# A lower bound on the energy of every unrestricted Hartree–Fock determinant with a given spin projection: one N–N σ bond and two lone pairs of hydrazine with its N1–N2 bond stretched to 3.65 Å

Hydrazine (H₄N₂, SMILES NN, with its heavy atoms numbered from the left), with its N1–N2 bond stretched from 1.43 to 3.65 Å. We keep 6 electrons in 4 delocalized RHF/cc-pVDZ orbitals, named by their main parts, and freeze the other 12. Filled in the mean field: 1 = sp(N1) + sp(N2), 2 = sp(N1) − sp(N2), 3 = σ(N1–N2). Empty: 4 = σ*(N1–N2).

H = Σ h_pq E_pq + ½ Σ (pq|rs) (E_pq E_rs − δ_qr E_ps), where E_pq = a†_p↑ a_q↑ + a†_p↓ a_q↓. It is defined by these rounded integrals, in units of 10 millihartree, with h_pq = h_qp and (pq|rs) = (qp|rs) = (rs|pq). Any others are zero.
h11 = −237, h22 = −237, h33 = −202, h44 = −213, h13 = −3, h24 = −5
(11|11) = 46, (11|22) = 46, (11|33) = 37, (11|44) = 40, (22|22) = 47, (22|33) = 37, (22|44) = 40, (33|33) = 38, (33|44) = 40, (44|44) = 44
(12|12) = 30, (13|13) = 4, (14|14) = 4, (23|23) = 4, (24|24) = 4, (34|34) = 25
(11|24) = 1, (22|24) = 1, (33|24) = 1, (44|13) = 1, (44|24) = 1
(12|14) = 1, (12|23) = −2, (12|34) = 23, (13|24) = 4, (14|23) = 4, (14|34) = 1, (23|34) = −2

Proved bounds are rounded outwards, and the gaps between them come from the printed numbers. Means, estimates and other approximate numbers below are rounded one at a time, so a list of them can miss its exact total in the last digit, and one that shows as zero may just be small.

Let E be the lowest energy of any single determinant with three up and three down electrons, whose orbitals are real combinations of these and may differ between the spins. A self-consistent field calculation finds only a stationary point. The aim is to prove how far below it the global minimum can be.

## The energy as a quadratic polynomial

A determinant is described by a density matrix γ for each spin, which is symmetric, has γ² = γ, and has the number of electrons as its trace. The mean-field determinant |2220⟩ has the energy −817. If δ↑ and δ↓ are the changes in γ from it, and δ is their sum, the energy changes by exactly
Σ_σ tr F_σ δ_σ + ½ Σ (pq|rs) δ_pq δ_rs − ½ Σ_σ Σ (pr|qs) δ_σpq δ_σrs.
Its Fock matrix F_σpq = h_pq + Σ (pq|rs)(γ↑ + γ↓)_rs − Σ (pr|qs) γ_σrs is
for both spins: F11 = −59, F22 = −58, F33 = −24, F44 = −6, F13 = −1, F24 = 1
The exchange term makes this polynomial non-convex. But we may add Σ_σ tr Λ_σ (γ_σ² − γ_σ) for any symmetric matrices Λ, as that is zero for every determinant. It adds tr Λ δ² to the quadratic part. If that makes it positive definite, completing the square gives a lower bound. We settle for the first such bound that comes within 2 millihartree of our upper bound, if one does.

## The natural multipliers

To cancel the linear terms among the filled orbitals and among the empty ones, take Λ = γ (μ − F) γ + (1 − γ)(F − μ)(1 − γ), where μ is free because the trace of δ_σ is zero. That leaves only the elements of F between filled and empty orbitals, which vanish at a stationary point. Choose μ to make the quadratic part as positive as possible:
for both spins, μ = 28: Λ11 = 87, Λ22 = 86, Λ33 = 52, Λ44 = −34, Λ13 = 1

Two kinds of change are most likely to make the quadratic part negative, because they move the two spins oppositely and so cost no Coulomb energy. Let Δ = F_aa − F_ii, averaged over the spins that move. Rotating a filled orbital i towards an empty one a, with δ↑_ia = −δ↓_ia = x, gives 2x² (Δ − (ii|aa) − (ia|ia)). Moving occupation, with δ↑_aa = −δ↑_ii = −δ↓_aa = δ↓_ii = x, gives 2x² (Δ − ½ (ii|ii) − ½ (aa|aa) + (ia|ia)).

| i → a | Δ | bracket for rotating | bracket for moving occupation |
| --- | --- | --- | --- |
| 1 → 4 | 53 | 9 | 12 |
| 2 → 4 | 52 | 8 | 10.5 |
| 3 → 4 | 18 | −47 | 2 |

Here the quadratic part isn't positive. Its lowest eigenvalue, for tr δ↑² + tr δ↓² = 1, is about −24. For example, with the nonzero elements
δ↑11 = 1, δ↑22 = 1, δ↑33 = 1, δ↑44 = −3, δ↓11 = −1, δ↓22 = −1, δ↓33 = −1, δ↓44 = 3
it is −567. Either there is a lower determinant, or these multipliers are too weak to show that there isn't.

## A lower determinant

Going downhill numerically from 40 random starts, and keeping the lowest result, leads to these orbitals, as unnormalized combinations of orbitals 1 to 4:
for spin up: (1, 0, 0, 0), (0, 1, 0, 0.02) and (0, 0, 1, −0.93)
for spin down: (1, 0, 0, 0), (0, 1, 0, 0.02) and (0, 0, 1, 0.93)
Its occupations are about (2.00, 2.00, 1.07, 0.93), and its mean of S² is about 0.99. Evaluating its energy exactly gives E ≤ −838.67, which is about 21.67 below the mean field.

Its Fock matrix, which the working uses unrounded, has these elements, apart from any that round to zero:
for spin up: F11 = −56.2, F22 = −55.2, F33 = −16, F44 = −11.1, F12 = 4, F13 = −0.7, F14 = 0.7, F23 = −0.9, F24 = −0.7, F34 = 32.4
for spin down: F11 = −56.2, F22 = −55.2, F33 = −16, F44 = −11.1, F12 = −4, F13 = −0.7, F14 = −0.7, F23 = 0.9, F24 = −0.7, F34 = −32.4

With the same rule for Λ about this determinant, the best choice is μ = −9 for spin up and μ = −9 for spin down.

The quadratic part's lowest eigenvalue is then about −1.8, which isn't enough.

## Using the limits on the occupations

So far nothing says directly that each occupation lies between 0 and 1. The term (pp|pp) δ↑_pp δ↓_pp can then be negative even for a filled or an empty orbital, by taking one spin's occupation outside that range. But γ↑_pp γ↓_pp and (1 − γ↑_pp)(1 − γ↓_pp) are nonnegative, so we may subtract multiples of them, which cancels part of that term. Tuning for the most positive quadratic part, with a penalty on large multiples, finds no product of occupations worth subtracting here.

## Tuning all the multipliers

Large enough multipliers always make the quadratic part positive, but they leave a linear term, and completing the square then costs something. Tuning all the multipliers numerically for the best bound, with a safety margin so that the quadratic part stays positive when they are rounded, gives
for spin up: Λ11 = 47.2, Λ22 = 46.2, Λ33 = 42, Λ44 = 27.1, Λ12 = 0.3, Λ13 = 1.5, Λ14 = −0.2, Λ23 = 0.2, Λ24 = −0.4, Λ34 = 0.3
for spin down: Λ11 = 47.2, Λ22 = 46.2, Λ33 = 42, Λ44 = 27.1, Λ12 = −0.3, Λ13 = 1.5, Λ14 = 0.2, Λ23 = −0.2, Λ24 = −0.4, Λ34 = −0.3
with no products of occupations subtracted.

An exact Cholesky factorization shows that the quadratic part is positive definite on traceless δ↑ and δ↓. Its lowest eigenvalue, for tr δ↑² + tr δ↓² = 1, is about 0.13. Completing the square on the linear terms that remain puts the polynomial's minimum at most 2.68 below −838.67, so E ≥ −841.35.

That leaves room for a lower determinant, so we try 260 more random starts, but they do no better than the first 40.

## Result

So −841.35 ≤ E ≤ −838.67 is proved for this Hamiltonian. No such determinant is more than 2.68 below the one that was found.

# The same method for 6 electrons in 5 orbitals of the molecule N=C[SiH3] with its C–Si bond stretched to 2.50 Å

The molecule CH₅NSi (SMILES N=C[SiH3]), with its C–Si bond stretched from 1.91 to 2.50 Å. Bond lengths in Å: N–C 1.26. We keep 6 electrons in 5 localized RHF/6-31G* orbitals, and freeze the other 26. Filled in the mean field: 1 = sp(N), 2 = π(N–C), 3 = σ(C–Si). Empty: 4 = σ*(C–Si), 5 = π*(N–C).

H = Σ h_pq E_pq + ½ Σ (pq|rs) (E_pq E_rs − δ_qr E_ps), where E_pq = a†_p↑ a_q↑ + a†_p↓ a_q↓. It is defined by these rounded integrals, in millihartree, with h_pq = h_qp and (pq|rs) = (qp|rs) = (rs|pq). Any others are zero.
h11 = −2655, h22 = −2500, h33 = −2103, h44 = −1578, h55 = −2214, h13 = 144, h14 = −120, h25 = −168, h34 = −370
(11|11) = 730, (11|22) = 478, (11|33) = 239, (11|44) = 238, (11|55) = 466, (22|22) = 507, (22|33) = 325, (22|44) = 293, (22|55) = 503, (33|33) = 508, (33|44) = 419, (33|55) = 374, (44|44) = 391, (44|55) = 331, (55|55) = 540
(12|12) = 37, (13|13) = 6, (14|14) = 23, (15|15) = 39, (23|23) = 15, (24|24) = 7, (25|25) = 150, (34|34) = 116, (35|35) = 28, (45|45) = 15
(11|13) = −20, (11|14) = 94, (11|25) = 153, (11|34) = 54, (22|13) = −25, (22|14) = 33, (22|25) = 48, (22|34) = 92, (33|13) = −7, (33|14) = −29, (33|25) = −85, (33|34) = 84, (44|13) = −3, (44|14) = −24, (44|25) = −60, (44|34) = 46, (55|13) = −25, (55|14) = 28, (55|25) = 7, (55|34) = 118
(12|15) = 36, (12|23) = −2, (12|24) = 2, (12|45) = 6, (13|14) = −2, (13|25) = 1, (13|34) = −19, (14|25) = 38, (14|34) = 4, (15|23) = 3, (15|24) = 5, (15|35) = −7, (15|45) = 1, (23|24) = 8, (23|35) = −19, (23|45) = −13, (24|35) = −11, (24|45) = −8, (25|34) = −40, (35|45) = 18

Let E be the lowest energy of any single determinant with three up and three down electrons, whose orbitals are real combinations of these and may differ between the spins.

## The energy as a quadratic polynomial

The mean-field determinant |22200⟩ has the energy −8719.
Its Fock matrix F_σpq = h_pq + Σ (pq|rs)(γ↑ + γ↓)_rs − Σ (pr|qs) γ_σrs is
for both spins: F11 = −534, F22 = −439, F33 = −488, F44 = 176, F55 = 255, F13 = 69, F14 = −1, F25 = −1

## The natural multipliers

Choose μ to make the quadratic part as positive as possible:
for both spins, μ = −73: Λ11 = 461, Λ22 = 366, Λ33 = 415, Λ44 = 249, Λ55 = 328, Λ13 = −69

| i → a | Δ | bracket for rotating | bracket for moving occupation |
| --- | --- | --- | --- |
| 1 → 4 | 710 | 449 | 172.5 |
| 1 → 5 | 789 | 284 | 193 |
| 2 → 4 | 615 | 315 | 173 |
| 2 → 5 | 694 | 41 | 320.5 |
| 3 → 4 | 664 | 129 | 330.5 |
| 3 → 5 | 743 | 341 | 247 |

Here the quadratic part isn't positive. Its lowest eigenvalue, for tr δ↑² + tr δ↓² = 1, is about −19. For example, with the nonzero elements
δ↑11 = 1, δ↑22 = 1, δ↑33 = −1, δ↑44 = −1, δ↑25 = 2, δ↑34 = −1, δ↓11 = −1, δ↓22 = −1, δ↓33 = 1, δ↓44 = 1, δ↓25 = −2, δ↓34 = 1
it is −348. Either there is a lower determinant, or these multipliers are too weak to show that there isn't.

Going downhill numerically from 40 random starts finds nothing that is even a millihartree lower.

## Using the limits on the occupations

Tuning for the most positive quadratic part, with a penalty on large multiples, and then rounding, subtract
46(1 − γ↑22)(1 − γ↓22) + 260(1 − γ↑33)(1 − γ↓33) + 289 γ↑44 γ↓44

Use the same rule for Λ. Choose μ to make the quadratic part as positive as possible, and round:
for both spins, μ = −34: Λ11 = 500, Λ22 = 405, Λ33 = 454, Λ44 = 210, Λ55 = 289, Λ13 = −69

An exact Cholesky factorization shows that the quadratic part is positive definite on traceless δ↑ and δ↓. Its lowest eigenvalue, for tr δ↑² + tr δ↓² = 1, is about 0.79. Completing the square on the linear terms that remain puts the polynomial's minimum at most 0.1 below −8719, so E ≥ −8719.1.

## What correlation adds

Let E′ be the lowest energy of any state of 6 electrons.

H is small enough to diagonalize numerically, so we use the ground state and its energy to choose a short trial state, allowing up to six configurations and 20 determinants in all. For an upper bound, mix these configurations, where |2↑↓↑↓⟩ means a†_1↑ a†_1↓ a†_2↑ a†_3↓ a†_4↑ a†_5↓ acting on the vacuum, and so on:
φ1 = |22200⟩
φ2 = |20202⟩
φ3 = |22020⟩
φ4 = |2↑↓↑↓⟩ − |2↑↓↓↑⟩ − |2↓↑↑↓⟩ + |2↓↑↓↑⟩
φ5 = |↑↑2↓↓⟩ − |↑↓2↓↑⟩ − |↓↑2↑↓⟩ + |↓↓2↑↑⟩
The determinant |22200⟩ has the energy −2·2655 − 2·2500 − 2·2103 + 730 + 507 + 508 + 4·478 + 4·239 + 4·325 − 2·37 − 2·6 − 2·15 = −8719. By the Slater–Condon rules, the lower triangle of ⟨φi|H + 8719|φj⟩ is
φ1: 0
φ2: 150, 723
φ3: 116, 0, 783
φ4: 102, 28, 28, 2422
φ5: −142, −140, 0, −106, 4224
Take ψ′ = 50 φ1 − 9 φ2 − 7 φ3 − 2 φ4 + φ5. Then ⟨ψ′|H + 8719|ψ′⟩ = −135222 and ⟨ψ′|ψ′⟩ = 2650, so E′ ≤ −8719 − 135222/2650 ≤ −8770.0.

So no such determinant comes within 50.9 of the true energy.

## Result

So −8719.1 ≤ E ≤ −8719.0 is proved for this Hamiltonian. No such determinant is more than 0.1 below the mean-field one.

# The same method for 6 electrons in 5 orbitals of the molecule N=C[SiH3] with its C–Si bond stretched to 3.40 Å

The molecule CH₅NSi (SMILES N=C[SiH3]), with its C–Si bond stretched from 1.91 to 3.40 Å. Bond lengths in Å: N–C 1.26. We keep 6 electrons in 5 localized RHF/6-31G* orbitals, and freeze the other 26. Filled in the mean field: 1 = sp(N), 2 = π(N–C), 3 = σ(C–Si). Empty: 4 = σ*(C–Si), 5 = π*(N–C).

H = Σ h_pq E_pq + ½ Σ (pq|rs) (E_pq E_rs − δ_qr E_ps), where E_pq = a†_p↑ a_q↑ + a†_p↓ a_q↓. It is defined by these rounded integrals, in millihartree, with h_pq = h_qp and (pq|rs) = (qp|rs) = (rs|pq). Any others are zero.
h11 = −2610, h22 = −2460, h33 = −1798, h44 = −1561, h55 = −2134, h13 = 206, h14 = −212, h25 = −185, h34 = −411
(11|11) = 697, (11|22) = 480, (11|33) = 223, (11|44) = 254, (11|55) = 451, (22|22) = 516, (22|33) = 292, (22|44) = 284, (22|55) = 502, (33|33) = 409, (33|44) = 353, (33|55) = 341, (44|44) = 343, (44|55) = 318, (55|55) = 537
(12|12) = 40, (13|13) = 11, (14|14) = 46, (15|15) = 38, (23|23) = 12, (24|24) = 7, (25|25) = 148, (34|34) = 124, (35|35) = 26, (45|45) = 14
(11|13) = −33, (11|14) = 133, (11|25) = 147, (11|34) = 60, (22|13) = −41, (22|14) = 57, (22|25) = 55, (22|34) = 102, (33|13) = −16, (33|14) = −32, (33|25) = −73, (33|34) = 87, (44|13) = −10, (44|14) = −20, (44|25) = −39, (44|34) = 45, (55|13) = −43, (55|14) = 43, (55|34) = 132
(12|15) = 36, (12|23) = −3, (12|24) = 4, (12|45) = 8, (13|14) = −7, (13|25) = 4, (13|34) = −32, (14|25) = 52, (14|34) = 7, (15|23) = 4, (15|24) = 7, (15|35) = −9, (15|45) = 2, (23|24) = 7, (23|35) = −17, (23|45) = −11, (24|35) = −10, (24|45) = −6, (25|34) = −42, (35|45) = 16

Let E be the lowest energy of any single determinant with three up and three down electrons, whose orbitals are real combinations of these and may differ between the spins.

## The energy as a quadratic polynomial

The mean-field determinant |22200⟩ has the energy −8260.
Its Fock matrix F_σpq = h_pq + Σ (pq|rs)(γ↑ + γ↓)_rs − Σ (pr|qs) γ_σrs is
for both spins: F11 = −558, F22 = −452, F33 = −382, F44 = 44, F55 = 242, F13 = 78, F14 = −1, F25 = −1

## The natural multipliers

Choose μ to make the quadratic part as positive as possible:
for both spins, μ = −95: Λ11 = 463, Λ22 = 357, Λ33 = 287, Λ44 = 139, Λ55 = 337, Λ13 = −78

| i → a | Δ | bracket for rotating | bracket for moving occupation |
| --- | --- | --- | --- |
| 1 → 4 | 602 | 302 | 128 |
| 1 → 5 | 800 | 311 | 221 |
| 2 → 4 | 496 | 205 | 73.5 |
| 2 → 5 | 694 | 44 | 315.5 |
| 3 → 4 | 426 | −51 | 174 |
| 3 → 5 | 624 | 257 | 177 |

Here the quadratic part isn't positive. Its lowest eigenvalue, for tr δ↑² + tr δ↓² = 1, is about −69. For example, with the nonzero elements
δ↑34 = 1, δ↓34 = −1
it is −102. Either there is a lower determinant, or these multipliers are too weak to show that there isn't.

## A lower determinant

Going downhill numerically from 40 random starts, and keeping the lowest result, leads to these orbitals, as unnormalized combinations of orbitals 1 to 5:
for spin up: (1, 0, 0, 0.09, 0), (0, 1, 0, 0, −0.15) and (0, 0, 1, 0.38, 0)
for spin down: (1, 0, 0, −0.05, 0), (0, 1, 0, 0, 0.11) and (0, 0, 1, −0.42, 0)
Its occupations are about (1.99, 1.97, 1.73, 0.28, 0.03), and its mean of S² is about 0.55. Evaluating its energy exactly gives E ≤ −8270.4, which is about 10.4 below the mean field.

Its Fock matrix, which the working uses unrounded, has these elements, apart from any that round to zero:
for spin up: F11 = −564, F22 = −438, F33 = −418, F44 = −14, F55 = 218, F13 = 101, F14 = −19, F25 = 100, F34 = −168
for spin down: F11 = −563, F22 = −460, F33 = −290, F44 = 42, F55 = 244, F13 = 59, F14 = 10, F25 = −79, F34 = 167

With the same rule for Λ about this determinant, the best choice is μ = −85 for spin up and μ = −132 for spin down.

The quadratic part's lowest eigenvalue is then about −31, which isn't enough.

## Using the limits on the occupations

Tuning for the most positive quadratic part, with a penalty on large multiples, and then rounding, subtract
119(1 − γ↑11)(1 − γ↓11) + 218(1 − γ↑22)(1 − γ↓22) + 158(1 − γ↑33)(1 − γ↓33) + 95 γ↑44 γ↓44

With the same rule for Λ about this determinant, the best choice is μ = −76 for spin up and μ = −173 for spin down.

The quadratic part's lowest eigenvalue is then about −11, which isn't enough.

## Tuning all the multipliers

Tuning all the multipliers numerically for the best bound, with a safety margin so that the quadratic part stays positive when they are rounded, gives
for spin up: Λ11 = 470, Λ22 = 376, Λ33 = 356, Λ44 = 137, Λ55 = 343, Λ13 = −73, Λ14 = −53, Λ25 = 16, Λ34 = 54
for spin down: Λ11 = 391, Λ22 = 280, Λ33 = 258, Λ44 = 267, Λ55 = 417, Λ13 = −78, Λ14 = −54, Λ25 = 28, Λ34 = 60
and, in place of any earlier ones, the nonnegative products to subtract are 370(1 − γ↑11)(1 − γ↓11) + 118(1 − γ↑22)(1 − γ↓22) + 41 γ↑55 γ↓55.

An exact Cholesky factorization shows that the quadratic part is positive definite on traceless δ↑ and δ↓. Its lowest eigenvalue, for tr δ↑² + tr δ↓² = 1, is about 1.3. Completing the square on the linear terms that remain puts the polynomial's minimum at most 3.8 below −8270.4, so E ≥ −8274.2.

## What correlation adds

Let E′ be the lowest energy of any state of 6 electrons.

H is small enough to diagonalize numerically, so we use the ground state and its energy to choose a short trial state, allowing up to six configurations and 20 determinants in all. For an upper bound, mix these configurations, where |↑↑2↓↓⟩ means a†_1↑ a†_2↑ a†_3↑ a†_3↓ a†_4↓ a†_5↓ acting on the vacuum, and so on:
φ1 = |22200⟩
φ2 = |22020⟩
φ3 = |20202⟩
φ4 = |↑↑2↓↓⟩ − |↑↓2↓↑⟩ − |↓↑2↑↓⟩ + |↓↓2↑↑⟩
φ5 = |2↑↓↑↓⟩ − |2↑↓↓↑⟩ − |2↓↑↑↓⟩ + |2↓↑↓↑⟩
φ6 = |20022⟩
The determinant |22200⟩ has the energy −2·2610 − 2·2460 − 2·1798 + 697 + 516 + 409 + 4·480 + 4·223 + 4·292 − 2·40 − 2·11 − 2·12 = −8260. By the Slater–Condon rules, the lower triangle of ⟨φi|H + 8260|φj⟩ is
φ1: 0
φ2: 124, 440
φ3: 148, 0, 729
φ4: −194, 0, −192, 3946
φ5: 104, 40, 40, −92, 1714
φ6: 0, 148, 124, 0, 104, 1123
Take ψ′ = 20 φ1 − 5 φ2 − 4 φ3 + φ4 − φ5 + φ6. Then ⟨ψ′|H + 8260|ψ′⟩ = −31193 and ⟨ψ′|ψ′⟩ = 450, so E′ ≤ −8260 − 31193/450 ≤ −8329.3.

So no such determinant comes within 55.1 of the true energy.

## Result

So −8274.2 ≤ E ≤ −8270.4 is proved for this Hamiltonian. No such determinant is more than 3.8 below the one that was found.